Delsarte–Yudin bounds for 89 particles on the sphere S² with the flat-topped repulsion exp(−(r/0.6)³)

N = 89 classical particles lie on the unit sphere in ℝ³, and r is the chord between two. The energy E sums exp(−(r/0.6)³) over all 3916 pairs, and E₀ is its minimum. Particles may coincide.

Bounds are rounded outwards (lower ones down, upper ones up). Gaps and the slack on the trial come from the printed bounds, and shares of the slack are rounded so that they add up.

Write exp(−(r/0.6)³) as f(t), with t = x·y = 1 − r²/2. The zonal polynomials of S² are P₁ = t, P₂ = (3t² − 1)/2, P₃ = (5t³ − 3t)/2, P₄ = (35t⁴ − 30t² + 3)/8, P₅ = (63t⁵ − 70t³ + 15t)/8, … By the addition theorem, each structure factor S_k = 1 + (2/89) Σ_pairs P_k(t) is a sum of squares. For h = Σ c_k P_k,
E = 3960.5 c₀ − 44.5 h(1) + Σ_pairs (f − h) + 44.5 Σ_(k≥1) c_k S_k,
so E₀ ≥ 3960.5 c₀ − 44.5 h(1) if h ≤ f and c₁, c₂, … ≥ 0. Numerically f = 0.0812 + 0.215 P₁ + 0.276 P₂ + 0.257 P₃ + 0.181 P₄ + 0.0896 P₅ + 0.0165 P₆ − 0.0236 P₇ − 0.0342 P₈ − 0.0278 P₉ + … The negative P₇ term rules out h = f.

Linear programs find h, and interval arithmetic proves h ≤ f. The dual optimum (uncertified) gives a particle w partners at each contact point t, and its first negative S_k shows the least degree worth trying next. Up to degree 1 nothing beats h = 0 noticeably.
degree | t (w) with w ≥ 0.01 | f(t) | lower bound | next S_k ≤ −0.002 (k ≤ 30) | seconds
2 | −1 (22), 0.318 (66) | <10⁻¹², 0.001 | 1 | S₃ = −47 | 0.03
3 | −0.582 (44), 0.559 (44) | 5×10⁻¹², 0.022 | 42 | S₄ = −33 | 0.03
4 | −1 (9.8), −0.299 (45.1), 0.67 (33.2) | <10⁻¹², 4×10⁻⁹, 0.084 | 122 | S₅ = −35 | 0.06
5 | −0.786 (23.5), −0.048 (37.8), 0.701 (24.9), 1 (1.8) | <10⁻¹², 8×10⁻⁷, 0.118, 1 | 211.4 | S₆ = −20 | 0.06
7 | −1 (4.4), −0.657 (24.1), −0.004 (31.6), 0.653 (24.3), 1 (3.5) | <10⁻¹², <10⁻¹², 2×10⁻⁶, 0.069, 1 | 229.12 | S₉ = −0.53 | 0.06
9 | −1 (4.5), −0.655 (24.2), 0 (31.6), 0.655 (24.2), 1 (3.5) | <10⁻¹², <10⁻¹², 2×10⁻⁶, 0.07, 1 | 229.13 | S₁₀ = −3.6 | 0.05
12 | −0.999 (4.4), −0.663 (23.4), −0.105 (13.9), 0.069 (19.1), 0.659 (23.8), 1 (3.4) | <10⁻¹², <10⁻¹², 2×10⁻⁷, 8×10⁻⁶, 0.074, 1 | 229.95 | S₁₉ = −0.19 | 0.06
30 | −0.999 (4.4), …, −0.092 (14.9), 0.075 (17.8), 0.66 (23.7), 1 (3.4) | <10⁻¹², …, 3×10⁻⁷, 9×10⁻⁶, 0.075, 1 | 229.95 | – | 0.1

The best of 300 descents puts the particles on 20 sites, to within r = 0.02: 9 sites holding 5 and 11 sites holding 4. Between sites t runs from −1 to 0.724. Its S_k start 0.0016, 0.00095, 0.0059, 0.0085, 0.086, 0.99, 3.9, 23, 2.2. Its verified energy gives 229.95 ≤ E₀ ≤ 234.95. Random positions average 318.16, so the correlation energy (the amount that the upper bound saves) is 83.21. Relative to the correlation energy, the gap is 281% at degree 2, 232% at 3, 136% at 4, 28% at 5, 7.0% at 7, 7.0% at 9, 6.0% at 12 and 6.0% at 30.

A short certificate is exactly
h = 0.06928 + 0.1861 P₁ + 0.2394 P₂ + 0.2243 P₃ + 0.1597 P₄ + 0.0827 P₅ + 0.0261 P₆ + 0.0028 P₉ + 0.0055 P₁₀ + 0.0041 P₁₁,
with h ≤ f proved on 37 subintervals. It has h(1) = 0.99998 against f(1) = 1, so E₀ ≥ 229.88. Its slack on the trial is 5.07. From unrounded values, the S_k supply 44.2% of that, including S₅ (6.3%), S₆ (22.8%), S₉ (5.5%), S₁₀ (4.3%) and S₁₁ (2.5%). The table shares out the rest, assigning the trial's pairs to the nearest local minimum of f − h.
t | P₁, P₂, P₃, P₄, P₅, P₆, P₉, P₁₀, P₁₁ | f | h | pairs | share of slack
−0.998 | −0.998, 0.994, −0.988, 0.98, −0.97, 0.958, −0.912, 0.893, −0.872 | <10⁻¹² | −0.00002 | 197 | 1.2%
−0.662 | −0.662, 0.157, 0.268, −0.428, 0.296, −0.002, −0.169, −0.069, 0.241 | <10⁻¹² | −0.00002 | 1032 | 10.6%
−0.09 | −0.09, −0.488, 0.133, 0.345, −0.162, −0.261, −0.196, −0.144, 0.203 | 3×10⁻⁷ | −0.00005 | 737 | 2.5%
0.076 | 0.076, −0.491, −0.113, 0.353, 0.139, −0.275, 0.172, −0.172, −0.181 | 0.00001 | 4×10⁻⁶ | 708 | 2.7%
0.659 | 0.659, 0.151, −0.273, −0.428, −0.29, 0.007, 0.159, −0.081, −0.246 | 0.07372 | 0.07372 | 1086 | 38.7%
1 | 1, 1, 1, 1, 1, 1, 1, 1, 1 | 1.00000 | 0.99998 | 156 | 0.1%

The same h gives E₀ ≥ 0.03464N² − 0.49999N for every N.
N | lower | trial's sites × occupancy | upper
87 | 218.69 | 5×5 + 14×4 + 2×3 | 224.34
88 | 224.25 | 8×5 + 12×4 | 229.27
89 | 229.88 | 9×5 + 11×4 | 234.95
90 | 235.58 | 7×5 + 13×4 + 1×3 | 241.25
91 | 241.35 | 12×5 + 7×4 + 1×3 | 247.33

Must particles come close? If all pairs have r ≥ r₀, h ≤ f is only needed there, and degree 30 gives E ≥ 230.14 for r₀ = 0.02, E ≥ 231.07 for r₀ = 0.05 and E ≥ 235.85 for r₀ = 0.1. The last exceeds the upper bound, so every ground state has a pair with r < 0.1.